An expectation value from energy bounds for a hindered plane rotor

(a) A plane rotor has H = −d²/dθ² + V with V = −cos θ + 2 cos 2θ, on 2π-periodic functions and in units of its rotational constant. E₀ is its lowest energy. Enclose ⟨cos²θ⟩₀, the average in the eigenstate of energy E₀.
(b) As in (a), with V = −4 cos θ + 2 cos 2θ.

Bounds are rounded outwards (lower ones down, upper ones up). Gaps and percentages come from the rounded numbers as printed.

(a) The ground state has no node, so work among states even in θ. With c = cos θ ∈ [−1, 1], V = 4c² − c − 2.

If H + λO ≥ e, then E₀ + λ⟨O⟩₀ ≥ e. With an upper bound on E₀, each sign of λ bounds ⟨O⟩₀ from one side. Here O = c². Take ψ = 1 + c/5 − 3c²/5, so that ψ′ = (6c/5 − 1/5) sin θ. Averaging over the normalized measure, ⟨cⁿ⁺²⟩/⟨cⁿ⟩ = (n + 1)/(n + 2) and odd moments vanish, so ⟨c²⟩ = 1/2, ⟨c⁴⟩ = 3/8 and ⟨c⁶⟩ = 5/16. Then
  norm = ⟨9c⁴/25 − 6c³/25 − 29c²/25 + 2c/5 + 1⟩ = 27/200 − 29/50 + 1 = 111/200
  kinetic = ⟨−36c⁴/25 + 12c³/25 + 7c²/5 − 12c/25 + 1/25⟩ = −27/50 + 7/10 + 1/25 = 1/5
  potential = ⟨36c⁶/25 − 33c⁵/25 − 128c⁴/25 + 81c³/25 + 148c²/25 − 9c/5 − 2⟩ = 9/20 − 48/25 + 74/25 − 2 = −51/100
and E₀ ≤ (1/5 − 51/100)/(111/200) = −62/111 < −0.558.

For real W(θ), integrating ‖ψ′ + Wψ‖² by parts gives H = A†A + U, with A = d/dθ + W and U = V + W′ − W². As A†A ≥ 0, H ≥ inf U, and a number lies under U if the difference can be written with no negative term.

With λ = 4, V becomes 8c² − c − 2. For W = (1/5 − 11c/5) sin θ,
  W′ = −22c²/5 + c/5 + 11/5 and W² = −121c⁴/25 + 22c³/25 + 24c²/5 − 22c/25 + 1/25
  U = 121c⁴/25 − 22c³/25 − 6c²/5 + 2c/25 + 4/25
  U = (121/25)(c² − c/11 − 1/8)² + (1 − c)(3c/100 + 3/50) + 39/1600 ≥ 0
so H + 4O ≥ 0. Hence ⟨O⟩₀ ≥ (62/111)/4 = 31/222 > 0.139.

With λ = −2, V becomes 2c² − c − 2. For W = (11/25 − 4c/5) sin θ,
  W′ = −8c²/5 + 11c/25 + 4/5 and W² = −16c⁴/25 + 88c³/125 + 279c²/625 − 88c/125 + 121/625
  U = 16c⁴/25 − 88c³/125 − 29c²/625 + 18c/125 − 871/625
  U + 71/50 = (16/25)(c² − 11c/20 − 1/5)² + (2/125)(c + 1/10)² + 2/3125 ≥ 0
so H − 2O ≥ −71/50 = −1.42. Hence ⟨O⟩₀ ≤ (−71/50 + 62/111)/(−2) = 4781/11100 < 0.431.

So 0.139 ≤ ⟨cos²θ⟩₀ ≤ 0.431, a gap of 92% of the observable's standard deviation (0.317). Numerically (uncertified) ⟨cos²θ⟩₀ ≈ 0.3252. On the same scale the lower bound misses it by 59%, and the upper by 33%.

(b) With c = cos θ ∈ [−1, 1], V = 4c² − 4c − 2.

Take ψ = 1 + c, so that ψ′ = −sin θ. Averaging over the normalized measure, ⟨cⁿ⁺²⟩/⟨cⁿ⟩ = (n + 1)/(n + 2) and odd moments vanish, so ⟨c²⟩ = 1/2 and ⟨c⁴⟩ = 3/8. Then
  norm = ⟨c² + 2c + 1⟩ = 1/2 + 1 = 3/2
  kinetic = ⟨−c² + 1⟩ = −1/2 + 1 = 1/2
  potential = ⟨4c⁴ + 4c³ − 6c² − 8c − 2⟩ = 3/2 − 3 − 2 = −7/2
and E₀ ≤ (1/2 − 7/2)/(3/2) = −2.

With λ = 2, V becomes 6c² − 4c − 2. For W = (15/16 − 27c/16) sin θ,
  W′ = −27c²/8 + 15c/16 + 27/16 and W² = −729c⁴/256 + 405c³/128 + 63c²/32 − 405c/128 + 225/256
  U = 729c⁴/256 − 405c³/128 + 21c²/32 + 13c/128 − 305/256
  U + 59/48 = (729/256)(c − 2/3)²(c + 1/9)² + (51/256)(c − 1/3)² ≥ 0
so H + 2O ≥ −59/48 > −1.230. Hence ⟨O⟩₀ ≥ (−59/48 + 2)/2 = 37/96 > 0.385.

With λ = −2, V becomes 2c² − 4c − 2. For W = (13/10 − 3c/5) sin θ,
  W′ = −6c²/5 + 13c/10 + 3/5 and W² = −9c⁴/25 + 39c³/25 − 133c²/100 − 39c/25 + 169/100
  U = 9c⁴/25 − 39c³/25 + 213c²/100 − 57c/50 − 309/100
  U + 33/10 = (1 − c)(c − 1/2)²(21/25 − 9c/25) ≥ 0
so H − 2O ≥ −33/10 = −3.3. Hence ⟨O⟩₀ ≤ (−33/10 + 2)/(−2) = 13/20 = 0.65.

So 0.385 ≤ ⟨cos²θ⟩₀ ≤ 0.650, a gap of 77% of the observable's standard deviation (0.342). Numerically (uncertified) ⟨cos²θ⟩₀ ≈ 0.5566. On the same scale the lower bound misses it by 50%, and the upper by 27%.